H⁻ in a trap: a lower bound from the local energy, built term by term

Electrons 1 and 2 move around a fixed nucleus of charge 1. Their distances from it are a and b, and from each other u, and ∇ acts on the coordinates of both. A harmonic trap of frequency 0.6 pulls both towards the nucleus. E is the ground-state energy. In atomic units
  H = −∇²/2 + V, with V = −1/a − 1/b + 1/u + 9a²/50 + 9b²/50.
A large variational calculation gives E ≈ 0.42664 (computed). The task is to prove a lower bound without a basis set.

The configurations are |a − b| ≤ u ≤ a + b. The cosines of the triangle's angles at 1, 2 and the nucleus are c₁ = (a² + u² − b²)/(2au), c₂ = (b² + u² − a²)/(2bu) and c = (a² + b² − u²)/(2ab). The lowest state is unique and has no nodes, so it is a function of a, b and u that is symmetric in a and b. With Δ = ∇²,
  |∇a|² = 1, |∇b|² = 1, |∇u|² = 2, ∇a·∇b = 0, ∇a·∇u = c₁, ∇b·∇u = c₂, Δa = 2/a, Δb = 2/b, Δu = 4/u.

The local energy of φ = exp(−S) is
  W = Hφ/φ = V + ΔS/2 − |∇S|²/2.
For any state ψ of this form, integration by parts gives ⟨ψ|H − W|ψ⟩ = ∫|∇ψ − ψ∇φ/φ|²/2 ≥ 0, so E ≥ inf W (Barta's inequality). Here S must be finite inside the region. It may have cusps, but no kink across a surface, which would add a delta function to W. W is concave in the coefficients of S, so optimizing them is a convex problem with one constraint for each configuration, and only a few constraints are active. Adding a multiple of f to S changes W at the rate Δf/2 − ∇S·∇f. It can raise the best bound by at most its coefficient times the sum of these rates, weighted by the active constraints' Lagrange multipliers. Limits are for ε → 0⁺. Where W diverges, the constraint is that its leading coefficient is not negative, and the rates are those of that coefficient. The rates use the printed coefficients. Multipliers and optimized values are only computed. The multipliers add up to 1, apart from those where W diverges, and negligible ones are left out. “Proved” means that W ≥ the bound, with its denominators cleared, was verified rigorously for all configurations by Bernstein subdivision. Proved bounds are rounded down, and the gaps and their percentages come from the bounds and E as printed.

Start with S = α(a + b) + βu + γ(a² + b²), for which
  W = (α − 1)/a + (α − 1)/b + (2β + 1)/u + 6γ − β² + 9a²/50 + 9b²/50 − (α + 2γa)²/2 − (α + 2γb)²/2 − βc₁(α + 2γa) − βc₂(α + 2γb).
With γ = 0.13, β = −0.15 and α = 1.01, E ≥ 0.223 is proved, which leaves a gap of 0.20 to the computed E.
At the optimum, the active constraints are:
  (1) a = 1.28, b = 1.28, u = 2.06 (107° apart as seen from the nucleus): multiplier 0.58
  (2) a = 1.83, b = 0.31, u = 1.52 (in line on the same side of the nucleus): multiplier 0.42
Constraint (1) lies on a = b, where
  W = −β²(4b² − u²)/(4b²) + 2(α − 1)/b + (2β + 1)/u + 6γ + 9b²/25 − (α + 0.5βu/b + 2γb)².

Each new term comes from a scan of simple ones, with constants sized from the variational wave function. Every candidate in turn is added, with all the coefficients roughly optimized, and one is picked by how much of the gap it closes, with a penalty for a long Δf. The other candidates shown are sampled afterwards, favouring those that gain, but leaving out any that beat it or nearly tie. Pairs of the candidates shown are tried too, though some may be skipped. A pair is kept only if it looks clearly better than those tried that include the term picked and have no tiny coefficient. The search also tries dropping a term that it added earlier, or changing any constant in it. These tries are reported only when they are adopted.

Round 1. About 120 candidates are tried for a term δf, including these:
  f = ln(10 + a + b), Δf = 2/(a(10 + a + b)) + 2/(b(10 + a + b)) − 2/(10 + a + b)².
  f = 1/(10 + a + b), Δf = −2/(a(10 + a + b)²) − 2/(b(10 + a + b)²) + 4/(10 + a + b)³.
  f = ab/(10 + a + b)², Δf = 2a/(b(10 + a + b)²) + 2b/(a(10 + a + b)²) − 8a/(10 + a + b)³ − 8b/(10 + a + b)³ + 12ab/(10 + a + b)⁴.
  f = (a − u)/(1 + a + u) + (b − u)/(1 + b + u).
  f = b²/(10 + a + u) + a²/(10 + b + u).
  f = ln(3 + a² + b²), Δf = 12/(3 + a² + b²) − 4a²/(3 + a² + b²)² − 4b²/(3 + a² + b²)².
With all the coefficients optimized again:
  f | rates at (1), (2) | weighted sum | best δ | bound
  ln(10 + a + b) | −0.077, 0.092 | −0.0060 | −1.0 | 0.233
  1/(10 + a + b) | 0.0066, −0.0070 | 0.00089 | 4.9 | 0.232
  ab/(10 + a + b)² | −0.0079, 0.020 | 0.0038 | 1.3 | 0.233
  (a − u)/(1 + a + u) + (b − u)/(1 + b + u) | 0.12, 0.43 | 0.25 | 0.053 | 0.236
  b²/(10 + a + u) + a²/(10 + b + u) | −0.012, −0.090 | −0.045 | −2.4 | 0.273
  ln(3 + a² + b²) | −0.21, −0.11 | −0.17 | −0.50 | 0.307
Keep ln(3 + a² + b²), so that S = α(a + b) + βu + γ(a² + b²) + δ ln(3 + a² + b²).
With δ = −0.5, γ = 0.207, β = −0.16 and α = 1.01, E ≥ 0.302 is proved, which leaves a gap of 0.12.
At the optimum, the active constraints are:
  (1) a = 0.84, b = 0.82, u = 1.66 (in line on opposite sides of the nucleus): multiplier 0.42
  (2) a = 1.82, b = 0.36, u = 1.46 (in line on the same side of the nucleus): multiplier 0.36
  (3) a = 1.9, b = 1.9, u = 2.2 (71° apart as seen from the nucleus): multiplier 0.22
Constraint (2) lies on a = b + ℓ, u = ℓ for some ℓ, where
  W = (α − 1)/b + (2β + 1)/ℓ + 9(b + ℓ)²/50 + 6γ + 9b²/50 + 6δ/(3 + 2b² + 2bℓ + ℓ²) − 2δ(b + ℓ)²/(3 + 2b² + 2bℓ + ℓ²)² − 2δb²/(3 + 2b² + 2bℓ + ℓ²)² + (α − 1)/(b + ℓ) − (α + β + 2γ(b + ℓ) + 2δ(b + ℓ)/(3 + 2b² + 2bℓ + ℓ²))²/2 − (α − β + 2γb + 2δb/(3 + 2b² + 2bℓ + ℓ²))²/2.

Round 2. About 120 candidates are tried for a term ηf, including these:
  f = 1/(10 + a + u) + 1/(10 + b + u), Δf = −2/(a(10 + a + u)²) − 4/(u(10 + a + u)²) + 2(3 + 2c₁)/(10 + a + u)³ − 2/(b(10 + b + u)²) − 4/(u(10 + b + u)²) + 2(3 + 2c₂)/(10 + b + u)³.
  f = u², Δf = 12.
  f = ln(0.5 + u), Δf = 4/(u(0.5 + u)) − 2/(0.5 + u)².
  f = au/(a + u) + bu/(b + u).
  f = ln(20 + a² + b² + u²), Δf = 4(120 + 5a² + 5b² + 2u²)/(20 + a² + b² + u²)².
  f = u/(10 + a + b), Δf = 4/(u(10 + a + b)) − 2(c₁ + c₂)/(10 + a + b)² − 2u/(a(10 + a + b)²) − 2u/(b(10 + a + b)²) + 4u/(10 + a + b)³.
  f = (b − u)/(0.5 + a) + (a − u)/(0.5 + b), Δf = 2/(b(0.5 + a)) − 4/(u(0.5 + a)) − 2(b − u)/(a(0.5 + a)²) + 2c₁/(0.5 + a)² + 2(b − u)/(0.5 + a)³ + 2/(a(0.5 + b)) − 4/(u(0.5 + b)) − 2(a − u)/(b(0.5 + b)²) + 2c₂/(0.5 + b)² + 2(a − u)/(0.5 + b)³.
With all the coefficients optimized again:
  f | rates at (1), (2), (3) | weighted sum | best η | bound
  1/(10 + a + u) + 1/(10 + b + u) | 0.013, −0.021, 0.019 | 0.0021 | 7.8 | 0.317
  u² | −0.67, 5.8, −0.80 | 1.6 | 0.011 | 0.322
  ln(0.5 + u) | −0.59, 0.41, −0.37 | −0.18 | −0.20 | 0.330
  au/(a + u) + bu/(b + u) | −0.178, 0.609, −1.05 | −0.087 | −0.046 | 0.310
  ln(20 + a² + b² + u²) | 0.040, 0.20, −0.25 | 0.034 | 0.67 | 0.322
  u/(10 + a + b) | −0.0864, 0.102, −0.0276 | −0.0056 | −1.8 | 0.312
  (b − u)/(0.5 + a) + (a − u)/(0.5 + b) | 2.1, −3.9, −0.24 | −0.57 | −0.0052 | 0.310
Keep ln(0.5 + u), so that S = α(a + b) + βu + γ(a² + b²) + δ ln(3 + a² + b²) + η ln(0.5 + u).
With η = −0.2, δ = −0.6, γ = 0.21, β = −0.085 and α = 1.035, E ≥ 0.328 is proved, which leaves a gap of 0.099.
At the optimum, the active constraints are:
  (1) a = 1.35, b = 0.31, u = 1.04 (in line on the same side of the nucleus): multiplier 0.37
  (2) a = 0.99, b = 0.99, u = 1.98 (in line on opposite sides of the nucleus): multiplier 0.35
  (3) a = 1.9, b = 1.9, u = 2.9 (99° apart as seen from the nucleus): multiplier 0.28
Constraint (2) lies on a = 0.5u, b = 0.5u, where
  W = (4α + 2β − 3)/u + 6γ + 9u²/100 + 2η/(u(0.5 + u)) − η/(0.5 + u)² + 6δ/(3 + 0.5u²) − δu²/(3 + 0.5u²)² − (α + β + γu + η/(0.5 + u) + δu/(3 + 0.5u²))².

Round 3. About 110 candidates are tried for a term ζf, including these:
  f = b/(1 + a + u) + a/(1 + b + u).
  f = (a − b)², Δf = 12 − 4a/b − 4b/a.
  f = (a − b)²/(1 + a + b)², Δf = 4(a − b)/(a(1 + a + b)²) − 4(a − b)/(b(1 + a + b)²) + 4/(1 + a + b)² − 4(a − b)²/(a(1 + a + b)³) − 4(a − b)²/(b(1 + a + b)³) + 12(a − b)²/(1 + a + b)⁴.
  f = 1/(10 + a + b + u), Δf = −2/(a(10 + a + b + u)²) − 2/(b(10 + a + b + u)²) − 4/(u(10 + a + b + u)²) + 4(2 + c₁ + c₂)/(10 + a + b + u)³.
  f = ln(0.5 + a − b + u) + ln(0.5 − a + b + u).
  f = ln(1 + a² + b²), Δf = 12/(1 + a² + b²) − 4a²/(1 + a² + b²)² − 4b²/(1 + a² + b²)².
  f = ln(1 + u²), Δf = 12/(1 + u²) − 8u²/(1 + u²)².
With all the coefficients optimized again:
  f | rates at (1), (2), (3) | weighted sum | best ζ | bound
  b/(1 + a + u) + a/(1 + b + u) | −0.57, 0.15, −0.016 | −0.16 | −0.043 | 0.336
  (a − b)² | −2.7, 2, 2 | 0.26 | no gain (meaning under about 1% of what is left to gain)
  (a − b)²/(1 + a + b)² | −0.43, 0.23, 0.087 | −0.054 | −0.079 | 0.334
  1/(10 + a + b + u) | −0.0214, 0.00885, 0.0138 | −0.00096 | no gain
  ln(0.5 + a − b + u) + ln(0.5 − a + b + u) | 8.2, −1.5, −1.2 | 2.2 | 0.024 | 0.366
  ln(1 + a² + b²) | 0.35, 0.18, −0.87 | −0.051 | −0.16 | 0.336
  ln(1 + u²) | 2.13, −1.11, −1.08 | 0.097 | no gain
Keep ln(0.5 + a − b + u) + ln(0.5 − a + b + u), so that S = α(a + b) + βu + γ(a² + b²) + δ ln(3 + a² + b²) + η ln(0.5 + u) + ζ(ln(0.5 + a − b + u) + ln(0.5 − a + b + u)).
With ζ = 0.025, η = −0.24, δ = −0.5, γ = 0.208, β = −0.12 and α = 1, E ≥ 0.364 is proved, which leaves a gap of 0.063.
At the optimum, the active constraints are:
  (1) a = 0.89, b = 0.89, u = 1.61 (130° apart as seen from the nucleus): multiplier 0.45
  (2) a = 1.77, b = 1.77, u = 2.12 (74° apart as seen from the nucleus): multiplier 0.35
  (3) a = 1.47, b = 0.47, u = 1.17 (43° apart as seen from the nucleus): multiplier 0.2
  (4) a = ε + ε², b = ε², u = ε (both at the nucleus, in line on the same side of the nucleus): ε²W → α − 1, multiplier 0.16
  (5) a = 0.5ε, b = 0.5ε, u = ε (both at the nucleus, in line on opposite sides of the nucleus): εW → 4α + 2β + 8ζ + 4η − 3, multiplier 0.055

Round 4. About 110 candidates are tried for a term κf, including these:
  f = ln(0.5 + a) + ln(0.5 + b), Δf = 2/(a(0.5 + a)) − 1/(0.5 + a)² + 2/(b(0.5 + b)) − 1/(0.5 + b)².
  f = (a − b)².
  f = ln(1 + a + b), Δf = 2/(a(1 + a + b)) + 2/(b(1 + a + b)) − 2/(1 + a + b)².
  f = ln(2 + (a − u)²) + ln(2 + (b − u)²).
  f = u²/(10 + a + b), Δf = 12/(10 + a + b) − 2u²/(a(10 + a + b)²) − 2u²/(b(10 + a + b)²) − 4u(c₁ + c₂)/(10 + a + b)² + 4u²/(10 + a + b)³.
With all the coefficients optimized again:
  f | rates at (1), (2), (3), (4), (5) | weighted sum | best κ | bound
  ln(0.5 + a) + ln(0.5 + b) | −0.32, −0.96, 0.032, 2, 8 | 0.29 | 0.068 | 0.378
  (a − b)² | 2, 2, −0.60, 0, 0 | 1.5 | no gain
  ln(1 + a + b) | −0.030, −0.43, 0.040, 1, 4 | 0.22 | 0.098 | 0.380
  ln(2 + (a − u)²) + ln(2 + (b − u)²) | −0.13, 1.7, 1.2, 0, 0 | 0.78 | 0.0043 | 0.368
  u²/(10 + a + b) | −0.0013, 0.0024, 0.45, 0, 0 | 0.090 | 0.069 | 0.371
Keep ln(1 + a + b), so that S = α(a + b) + βu + γ(a² + b²) + δ ln(3 + a² + b²) + η ln(0.5 + u) + ζ(ln(0.5 + a − b + u) + ln(0.5 − a + b + u)) + κ ln(1 + a + b).
With κ = 0.1, ζ = 0.06, η = −0.317, δ = −0.39, γ = 0.217, β = −0.106 and α = 0.9, E ≥ 0.378 is proved, which leaves a gap of 0.049.

So far, S = 0.9(a + b) − 0.106u + 0.217(a² + b²) − 0.39 ln(3 + a² + b²) − 0.317 ln(0.5 + u) + 0.06(ln(0.5 + a − b + u) + ln(0.5 − a + b + u)) + 0.1 ln(1 + a + b)
gives E ≥ 0.378. The gap is 24% of the first one. Optimized, all the terms give 0.380, and leaving out one that was added earlier would give:
  without ln(3 + a² + b²): 0.326
  without ln(0.5 + u): 0.325
  without ln(0.5 + a − b + u) + ln(0.5 − a + b + u): 0.331

The search went further. Those steps are left out, as each gained little or was not proved, but they did lead to a better bound. The best one proved is E ≥ 0.386, which leaves a gap of 0.041, and comes from
  S = 0.86(a + b) − 0.023u + 0.213(a² + b²) − 0.27 ln(3 + a² + b²) − 0.7 ln(1 + u) + 0.08(ln(0.5 + a − b + u) + ln(0.5 − a + b + u)) + 0.14 ln(1 + a + b).